A particle in a nonomino with one partition

· A · · ·
· B C D ·
E F G H I

A to I are unit squares. A wall of zero thickness stands between C and D. Bound the lowest eigenvalue λ of the continuum −∇² in the lettered region, with ψ = 0 on its walls. Is the five-point finite-difference eigenvalue a bound here?

Bounds are rounded outwards (lower ones down, upper ones up). Gaps and percentages come from the printed bounds.

Enlarging the region lowers λ, so the enclosing 5×3 box gives λ ≥ π²(1/25 + 1/9) ≥ 1.491. Rounding it into a disc of the same area 9 also lowers it (Faber–Krahn), so λ ≥ 2.4048²π/9 ≥ 2.018. Along a wall-to-wall chord of length ℓ, the kinetic energy is at least π²/ℓ² per unit probability. Summed over the axis-parallel chords through a point, 1/ℓ² is 1/25 + 1/9 = 34/225 in F; 1/25 + 1/4 = 29/100 in G and H; 1/9 + 1/4 = 13/36 in B; 1/4 + 1/4 = 1/2 in C; 1/25 + 1 = 26/25 in E and I; 1/9 + 1 = 10/9 in A; and no less in D. So λ ≥ 34π²/225 ≥ 1.491.

The inscribed 2×2 rectangle BCFG gives λ ≤ π²/2 ≤ 4.935. A better trial state mixes the normalized ground states of three rectangles, each extended by zero: u₁ on BCFG (2×2, level 4.935), u₂ on EFGHI (5×1, level 10.27) and u₃ on ABF (1×3, level 10.97). Where they overlap, (∫uᵢuⱼ, ∫∇uᵢ·∇uⱼ) is (0.442, 1.27) for u₁u₂; (0.486, 1.74) for u₁u₃; (0.163, 0.244) for u₂u₃. These are rounded to the safe side, and ψ = 10u₁ + 2u₂ + u₃ has ∫ψ² ≥ 133.052 and ∫|∇ψ|² ≤ 632.126, so λ ≤ 4.751.

Hersch's method gives each shared edge its own number p, and adds p∫ψ² over that edge to the energy on one side and −p∫ψ² on the other, which changes nothing in total. Each square then separates into intervals with these Robin coefficients at their ends (∞ at walls), and λ is at least the lowest square's level. The table gives each interval's two coefficients and its ground state, with rounded constants and coordinates measured within the square, and adds up the exact levels, each rounded down.

square | x ends: ground state | y ends: ground state | level ≥
A | (∞, ∞): sin(πx) | (−2.4, ∞): sinh(2.36(1−y)) | 9.86 − 5.56 = 4.30
B | (∞, 0.2): sin(1.69x) | (−0.1, 2.4): sin(1.06(1−y) + 0.42) | 2.85 + 1.12 = 3.97
C | (−0.2, ∞): sin(1.43(1−x)) | (−0.3, ∞): sin(1.35(1−y)) | 2.05 + 1.82 = 3.87
D | (∞, ∞): sin(πx) | (−2.4, ∞): sinh(2.36(1−y)) | 9.86 − 5.56 = 4.30
E | (∞, −2.4): sinh(2.36x) | (∞, ∞): sin(πy) | −5.56 + 9.86 = 4.30
F | (2.4, 0): cos(1.13(1−x)) | (∞, 0.1): sin(1.63y) | 1.27 + 2.66 = 3.93
G | (0, 1.3): cos(0.943x) | (∞, 0.3): sin(1.74y) | 0.88 + 3.03 = 3.91
H | (−1.3, 2.4): sinh(1.23(1−x) + 0.57) | (∞, 2.4): sin(2.36y) | −1.52 + 5.58 = 4.06
I | (−2.4, ∞): sinh(2.36(1−x)) | (∞, ∞): sin(πy) | −5.56 + 9.86 = 4.30

Hence λ ≥ 3.87, set by C. Subdividing tightens this. Each row below uses the optimal p on its grid for the lower bound, and Rayleigh–Ritz with piecewise biquadratic functions for the upper one. Graded parts grow as 1:3:5:… from both ends.

parts per side | numbers p | functions | lower | upper | gap/upper | time
1 | 9 | 19 | 3.95 | 4.41 | 10% | 7 ms
2 equal | 54 | 109 | 4.06 | 4.33 | 6.2% | 10 ms
4 equal | 252 | 505 | 4.16 | 4.30 | 3.3% | 30 ms
8 equal | 1080 | 2161 | 4.221 | 4.285 | 1.5% | 0.1 s
8 graded | 1080 | 2161 | 4.248 | 4.277 | 0.68% | 0.1 s
16 graded | 4464 | 8929 | 4.2665 | 4.2750 | 0.20% | 0.5 s

The certificate's 3.87 closes 82% of the gap between Faber–Krahn's 2.018 and the upper bound 4.2750.

On a box, the five-point Laplacian always underestimates λ. On this region it gives, in floating point:

spacing | inner points | eigenvalue | verdict
1/2 | 19 | 4.3544 | too high
1/3 | 55 | 4.3748 | too high
1/4 | 109 | 4.3647 | too high
1/6 | 271 | 4.3427 | too high
1/8 | 505 | 4.3278 | too high
1/12 | 1189 | 4.3108 | too high
1/16 | 2161 | 4.3018 | too high
1/24 | 4969 | 4.2924 | too high

So it is not a lower bound here.